Exact dimer ground states of a spin-(½, ½, 2, 2) chain with two dimers per cell

Each cell n ∈ ℤ has spins aₙ, bₙ, cₙ and dₙ of lengths ½, ½, 2 and 2 (ħ = 1), in that order. With Tₙ = aₙ + bₙ and Uₙ = cₙ + dₙ,

H = D + λV, D = Σₙ [0.5 Tₙ² + Uₙ²], V = Σₙ [cₙ·Tₙ + bₙ·Uₙ + bₙ₊₁·Uₙ].

Singlets on these dimers have energy 0. Bracket the range −λ₋ ≤ λ ≤ λ₊ in which no state is lower.

Bounds are rounded outwards (lower ones down, upper ones up), but values after ≈ are rounded to the nearest. Percentages come from the printed bounds.

If C is a spin, or a sum of spins, outside a dimer of total spin T, and has length at most ℓ, then −r T²/2 ≤ C·T ≤ ℓ T²/2, with r = 1 for ℓ = ½ and ℓ + 1 otherwise, the triplet being the worst case. H ≥ 0 as long as each dimer's term in D pays for its terms in λV.

For λ > 0, the terms of V, grouped by dimer, obey cₙ·Tₙ ≥ −3 Tₙ²/2 and (bₙ + bₙ₊₁)·Uₙ ≥ −2 Uₙ²/2, so λ₊ ≥ 1/3.

Any state with ⟨λV⟩ < 0 wins once |λ| > ⟨D⟩/|⟨V⟩|. Trial states that gained little or nothing are left out. As a product state that repeats every two cells, couple b₁ + d₁ (spin 5/2) with c₁ to total spin ½, pointing up, so that ⟨b₁·c₁⟩ = −7/5, ⟨c₁·d₁⟩ = −28/5, ⟨bᶻ₁⟩ = 7/30, ⟨dᶻ₁⟩ = 14/15 and ⟨cᶻ₁⟩ = −2/3; likewise b₂ + d₂ with c₂, pointing down; point a₁ up and a₂ down. Per cell this has ⟨D⟩ = 5/3 and ⟨V⟩ = −494/225, so λ₊ ≤ 375/494 ≈ 0.7591. The best state of a finite run, with singlets elsewhere, gives λ₊ ≤ 0.7057 on a₁…d₁ (total spin 1), 0.6897 on a₁…b₂ (1) and 0.6658 on a₁…d₂ (1). Matrix-product states of bond dimension χ give λ₊ ≤ 1.4466/2.2190 ≤ 0.652 (χ = 16) and 1.4467/2.2227 ≤ 0.6509 (χ = 32). Sharing each term among its copies in a cluster, equally or optimally, gives these lower bounds on λ₊:

best cluster tried of each length | equal shares | optimized | short of 0.6509 by | time
a₁…b₂ | 0.4769 | 0.635 | 2.4% | 0.05 s
d₁…b₃ | 0.4769 | 0.635 | 2.4% | 0.1 s
a₁…d₂ | 0.609 | 0.6448 | 0.94% | 3 s

So 0.6448 ≤ λ₊ ≤ 0.6509. The lower bound comes from the row a₁…d₂, and the upper from the state with χ = 32, by separate certificates that are not printed.

For λ < 0, the terms of −V, grouped by dimer, obey −cₙ·Tₙ ≥ −2 Tₙ²/2 and −(bₙ + bₙ₊₁)·Uₙ ≥ −Uₙ²/2, so λ₋ ≥ 1/2.

As a product state that repeats every cell, couple a₁ + c₁ (spin 5/2) with d₁ to total spin ½, pointing up, so that ⟨a₁·d₁⟩ = −7/5, ⟨c₁·d₁⟩ = −28/5, ⟨aᶻ₁⟩ = 7/30, ⟨cᶻ₁⟩ = 14/15 and ⟨dᶻ₁⟩ = −2/3; point b₁ up. Per cell this has ⟨D⟩ = 5/3 and ⟨V⟩ = 26/15, so λ₋ ≤ 25/26 ≈ 0.9615. Finite runs give λ₋ ≤ 0.9438 on a₁…d₁ (total spin 1), 0.9241 on a₁…b₂ (1) and 0.9039 on a₁…d₂ (1). Matrix-product states give λ₋ ≤ 1.5413/1.7309 ≤ 0.8905 (χ = 8). Clusters give these lower bounds on λ₋:

best cluster tried of each length | equal shares | optimized | short of 0.8905 by | time
a₁…b₂ | 0.598 | 0.8878 | 0.30% | 0.02 s
d₁…b₃ | 0.598 | 0.8878 | 0.30% | 0.1 s
a₁…d₂ | 0.851 | 0.8880 | 0.28% | 4 s

So 0.888 ≤ λ₋ ≤ 0.8905. The lower bound comes from the row a₁…d₂, and the upper from the state with χ = 8, by separate certificates that are not printed.